The best shape of cluster for the spinless t–V model on the Bernal stack of honeycomb lattices at n = 1/2

Spinless fermions move on an infinite three-dimensional lattice with sites A, B, C and D in each cell. Each cell's bonds, with the far end's cell offset in brackets, are of two types:
  α (in the layers): A–B, C–D, B–A(1,0,0), D–C(1,0,0), B–A(0,1,0), D–C(0,1,0), with t = 1, V = 0.5
  β (between layers): B–C, C–B(0,0,1), with t = 0.25, V = 0.12
Coordination numbers are 3 for A and D, and 5 for B and C.

  H = Σ_bonds [−t T_ij + V q_i q_j],

with T_ij = c†_i c_j + h.c. and q_i = n_i − ½. There are n = 1/2 fermions per site, or 2 per cell, and e is the ground-state energy per site.

Which of these clusters of nine sites gives the highest lower bound on e? Sites are named by position, so B100 is site B of cell (1,0,0).
  (a) A011 B011 B100 C100 A101 B101 C101 A111 A201
  (b) A000 B000 D000 A010 B010 B100 C100 B101 A110
  (c) B010 D010 D100 A110 B110 C110 D110 B111 A120
  (d) D011 D101 C110 A111 B111 C111 D111 A121 A211
  (e) A011 B011 A021 C100 D100 B101 C110 A111 C200
  (f) A000 B000 D000 A010 B010 C010 B100 C100 A110
  (g) B000 D000 A010 B010 C010 D010 A100 B100 A110
  (h) A000 B000 C000 D000 A010 B010 A100 B100 A110
  (i) B000 C000 D000 A010 B010 C010 A100 B100 A110

Bounds are rounded outwards (lower ones down, upper ones up). Gaps come from the printed numbers.

Averaging a ground state over the lattice's symmetries keeps its energy and gives equivalent terms equal means. The equivalent sites are A ~ D and B ~ C. So if a cluster operator h has the same total coefficient, for each type of term, as one cell of H, then 4e = ⟨h⟩, which is at least the lowest level λ of h over all sectors of particle number. Particle–hole symmetry makes a chemical potential unnecessary. A cluster's means refer to the lowest state of h, or to a mixture if there are several. A cell has six α bonds and two β bonds, so with the sites numbered as listed, equal weights are:
cluster | bonds | shape | weight of a bond (α, β) | of a site (A, B)
(a) | α 12 28 56 68 69, β 34 46 67 | tree | 6/5, 2/3 | 1/2, 2/5
(b) | α 12 24 37 45 59 69, β 67 78 | tree | 1, 1 | 1/2, 2/5
(c) | α 14 26 36 45 59 67, β 56 68 | tree | 1, 1 | 2/5, 1/2
(d) | α 16 26 45 58 59 67, β 35 56 | tree | 1, 1 | 1/3, 2/3
(e) | α 12 23 28 45 57 59 68, β 46 | tree | 6/7, 2 | 1/2, 2/5
(f) | α 12 24 36 38 45 59 79, β 56 78 | 6-ring, three dangling sites | 6/7, 1 | 1/2, 2/5
(g) | α 13 17 25 34 49 56 78 89, β 45 | 6-ring, three dangling sites | 3/4, 2 | 2/5, 1/2
(h) | α 12 25 27 34 56 69 78 89, β 23 | 6-ring, three dangling sites | 3/4, 2 | 2/5, 1/2
(i) | α 14 17 23 36 45 59 78 89, β 12 56 | two 6-rings | 3/4, 1 | 1/2, 2/5

Upper bounds come from trial states. Uncorrelated sites, filled at random, have energy 0. A Hartree–Fock state with about equal densities on equivalent sites gives e ≤ −0.8440. Separate rods holding 19/24 of the bonds, in matrix-product states of bond dimension 50, give e ≤ −0.7586. A gap is the distance from a lower bound to −0.8440, relative to the energy 0.8440 gained over the uncorrelated sites.

N lists the particle numbers in one optimal mixture, with uncertified probabilities.
cluster | equal weights | optimized weights | gap | N | seconds
(a) | −1.0525 | −0.9415 | 12% | 2 (0.20), 3 (0.30), 6 (0.30), 7 (0.20) | 0.3
(b) | −1.2497 | −1.1441 | 36% | 4 (0.50), 5 (0.50) | 0.3
(c) | −1.0933 | −0.9429 | 12% | 3 (0.416), 4 (0.083), 5 (0.083), 6 (0.416), others (0.002) | 0.3
(d) | −0.9449 | −0.9420 | 12% | 3 (0.05), 4 (0.45), 5 (0.45), 6 (0.05) | 0.2
(e) | −1.0431 | −1.0185 | 21% | 3 (0.50), 6 (0.50) | 0.2
(f) | −1.1701 | −1.1049 | 31% | 3 (0.02), 4 (0.48), 5 (0.48), 6 (0.02) | 0.4
(g) | −1.1195 | −1.1051 | 31% | 4 (0.497), 5 (0.497), others (0.006) | 0.1
(h) | −1.1110 | −0.9443 | 12% | 2 (0.03), 3 (0.12), 4 (0.35), 5 (0.35), 6 (0.12), 7 (0.03) | 0.3
(i) | −1.1178 | −1.0970 | 30% | 3 (0.03), 4 (0.47), 5 (0.47), 6 (0.03) | 0.2

Cluster (a) is best after optimization, while with equal weights (d) is best. More bonds do not settle it: (i) has 10, against 8 in (a). Reweighting helps (h) most, by 0.1667.

The weights of (b) round to
  h = −0.28 T_12 − 1.15 T_24 − 0.16 T_37 − 1.74 T_45 − 1.73 T_59 − 0.94 T_69 − 0.37 T_67 − 0.13 T_78 + 0.21 q_1 q_2 + 0.48 q_2 q_4 + 0.11 q_3 q_7 + 0.92 q_4 q_5 + 0.74 q_5 q_9 + 0.54 q_6 q_9 + 0.17 q_6 q_7 + 0.07 q_7 q_8.
With 0, 1, 2, … fermions the lowest levels are about 0.81, −2.58, −3.99, −4.45, −4.576, −4.576, −4.45, −3.99, −2.58, 0.81. The proved minimum gives e ≥ −4.5761/4 ≥ −1.1441.

For (a), h is the sum over rows of the coefficient times the average of the operators.
operators | equal share | mean at equal shares (uncertified) | optimized coefficient, rounded
T_ij on α bonds, total −6:
  T_12 | 1/5 | 0.77 | 0
  T_28 | 1/5 | 0.60 | −0.05
  T_56, T_69 | 2/5 | 0.61 | −4.04
  T_68 | 1/5 | 0.46 | −1.91
T_ij on β bonds, total −0.5:
  T_34 | 1/3 | 1.00 | 0
  T_46 | 1/3 | 0.07 | −0.25
  T_67 | 1/3 | 0.08 | −0.25
q_i q_j on α bonds, total 3:
  q_1 q_2 | 1/5 | −0.16 | 0
  q_2 q_8 | 1/5 | −0.11 | −0.07
  q_5 q_6, q_6 q_9 | 2/5 | −0.12 | 1.71
  q_6 q_8 | 1/5 | −0.07 | 1.36
q_i q_j on β bonds, total 0.24:
  q_3 q_4 | 1/3 | −0.25 | 0
  q_4 q_6 | 1/3 | −0.004 | 0.13
  q_6 q_7 | 1/3 | −0.03 | 0.11
The levels are about 0.81, −3.767, −3.767, −3.767, −3.766, −3.766, −3.767, −3.767, −3.767, 0.81. The proved minimum gives e ≥ −3.7672/4 = −0.9418. A separate certificate, not shown, has less rounded coefficients, and its own minimum over all particle numbers gives −0.9415. Equal weights let ⟨T_34⟩ exceed ⟨T_46⟩ by 0.93, and the optimum brings both to about 0.06. Sites 1 and 3 end up unused.

The gap 0.0975 of (a) splits among the terms of H by the difference of their uncertified means:
term | coefficient per site | mean in the bound | in the best trial state | part of the gap
T_ij on α bonds | −1.5 | 0.5688 | 0.5209 | 0.0719
T_ij on β bonds | −0.125 | 0.0648 | 0.0934 | −0.0036
q_i q_j on α bonds | 0.75 | −0.1043 | −0.0678 | 0.0274
q_i q_j on β bonds | 0.06 | −0.0328 | −0.0022 | 0.0018

Two shapes can share H, each adding its own λ. Pairing (a) with (d) gives −0.9409, and pairing it with (b), (c), (e), (f), (g), (h) or (i) gains nothing at this precision.

Result: −0.9409 ≤ e ≤ −0.8440, a gap of 11%. The lower bound comes from pairing (a) with (d), by a separate certificate that is not shown.

With V tripled, the optimized bounds become (a) −1.1390, (b) −1.3524, (c) −1.1474, (d) −1.1429, (e) −1.2132, (f) −1.3062, (g) −1.3056, (h) −1.1323 and (i) −1.2981, so now (h) is best.